Bounds on the charge gap of a C₁₃H₁₃ radical with one hexagon in the Hubbard model

The molecule is C₁₃H₁₃, with the SMILES [CH2]C(=C)c1ccc(C=C)c(C=C)c1. Its 13 carbons, numbered in that order, have one π orbital each, and the 13 bonds are 1–2–3, 4–5–6–7–8–9, 10–11–12, 2–4, 4–13, 7–10 and 10–13. The Hamiltonian is H = −t Σ hᵢⱼ + U Σ nᵢ↑nᵢ↓, where hᵢⱼ = Σσ (c†ᵢσ cⱼσ + h.c.) hops along a bond. Here t = 1 and U = 4, so energies are in units of t.

E(N) is the lowest energy of this finite lattice model with N π electrons and any spin. We bound Δ = E(14) + E(12) − 2E(13), the model's ionization energy less its electron affinity.

Bounds are rounded outwards (lower ones down, upper ones up). Differences and percentages come from the printed numbers.

The Hückel levels are ±2.3244, ±1.8478, ±1.4142, ±1.1472, ±0.7654, ±0.5304 and 0, so 13 free electrons leave an open shell, with one in the orbital at 0. Atom by atom, the frontier orbital is (0.71, 0, −0.71, 0, 0, 0, 0, 0, 0, 0, 0, 0, 0) at 0. The graph is bipartite, so particle–hole symmetry gives E(14) = E(12) + 4.

energy | N = 12 | N = 13 | N = 14 | second difference
free electrons | −16.0588 | −16.0588 | −16.0588 | 0.0000
least interaction energy | 0 | 0 | 4 | 4
best determinant found (upper bounds) | −6.859 | −6.008 | −2.859 | 2.298
matrix-product state (upper bounds) | −8.499 | −7.414 | −4.499 | 1.830

To prove Δ > 0, lower bounds on E(12) and E(14) must add up to more than 2×(−7.414) = −14.828. For each N we minimize ⟨H⟩ over moments for which ⟨A†B⟩ is a positive semidefinite matrix and ⟨A†(Σnᵢ − N)⟩ = 0, averaging over the symmetry (1↔3), and verify the dual solution in interval arithmetic. For N = 13 every multiplet has a member with total Sᶻ = ½, so that is fixed too. Rung 0 draws A and B from 1, cᵢσ, nᵢ, nᵢ↑nᵢ↓, cᵢ↑cᵢ↓ and the spins Sᵢ, and each later rung adds a family, all together with adjoints, spin-rotated images and i ↔ j.

rung | added | most moments | seconds | E(12) ≥ | E(13) ≥ | E(14) ≥ | Δ ≥ | Δ ≤
0 | – | 559 | 0.6 | −16.059 | −16.059 | −12.059 | −13.290 | 19.120
1 | nᵢ↓cᵢ↑ on the 13 atoms | 759 | 0.9 | −9.960 | −8.460 | −5.960 | −1.092 | 3.922
2 | Sᶻᵢcⱼ↑ + S⁻ᵢcⱼ↓ on the 13 bonds | 1526 | 6.0 | −9.276 | −7.882 | −5.276 | 0.276 | 2.766
3 | Sᶻᵢcₖ↑ + S⁻ᵢcₖ↓ on the 17 pairs i, k two bonds apart | 3271 | 47 | −9.055 | −7.671 | −5.055 | 0.718 | 2.344
4 | c†ᵢσ cⱼσ′ and cᵢσ cⱼσ′ on the 13 bonds | 4214 | 73 | −9.045 | −7.661 | −5.045 | 0.738 | 2.324

Rung 2 is the first to prove Δ > 0. By the last, 13 electrons are favoured over both 12 and 14 for every chemical potential between −7.414 + 9.045 = 1.631 and −5.045 + 7.414 = 2.369. The last brackets on the three energies are 0.546, 0.247 and 0.546 wide, which makes that on Δ 1.586 wide, or 87% of the trial states' |Δ|.

Rung 2 gives these bounds when it is told less about the sector.

rung 2 with | E(12) ≥ | E(13) ≥ | E(14) ≥ | Δ ≥ | Δ ≤
no condition on Sᶻ | −9.276 | −7.930 | −5.276 | 0.276 | 2.862
only ⟨Σnᵢ⟩ = N | −9.276 | −7.930 | −5.276 | 0.276 | 2.862

These are some of the last rung's uncertified moments, with the symmetry-averaged trial states' in brackets.

moment | N = 12 | N = 13 | N = 14
⟨n₁⟩ | 0.934 (0.969) | 1.000 (1.000) | 1.066 (1.031)
⟨n₂⟩ | 0.912 (0.942) | 1.000 (1.000) | 1.088 (1.058)
⟨n₄⟩ | 0.901 (0.871) | 1.000 (1.000) | 1.099 (1.129)
⟨n₅⟩ | 0.914 (0.905) | 1.000 (1.000) | 1.086 (1.095)
⟨n₆⟩ | 0.921 (0.925) | 1.000 (1.000) | 1.079 (1.075)
⟨n₇⟩ | 0.891 (0.854) | 1.000 (1.000) | 1.109 (1.146)
⟨n₈⟩ | 0.938 (0.914) | 1.000 (1.000) | 1.062 (1.086)
Σ⟨nᵢ↑nᵢ↓⟩ | 0.930 (1.033) | 1.252 (1.297) | 1.930 (2.033)

For other values of U rung 2 gives:

U | E(12) | E(13) | E(14) | Δ ≥ | trial Δ | Δ ≤
1 | [−13.511, −13.138] | [−13.246, −13.184] | [−12.511, −12.138] | 0.346 | 1.092 | 1.216
2 | [−11.662, −11.203] | [−11.000, −10.807] | [−9.662, −9.203] | 0.290 | 1.208 | 1.594
8 | [−6.914, −5.886] | [−4.752, −4.207] | [1.086, 2.114] | 2.586 | 4.642 | 5.732
16 | [−5.197, −4.168] | [−2.537, −2.187] | [10.803, 11.832] | 9.980 | 12.038 | 12.738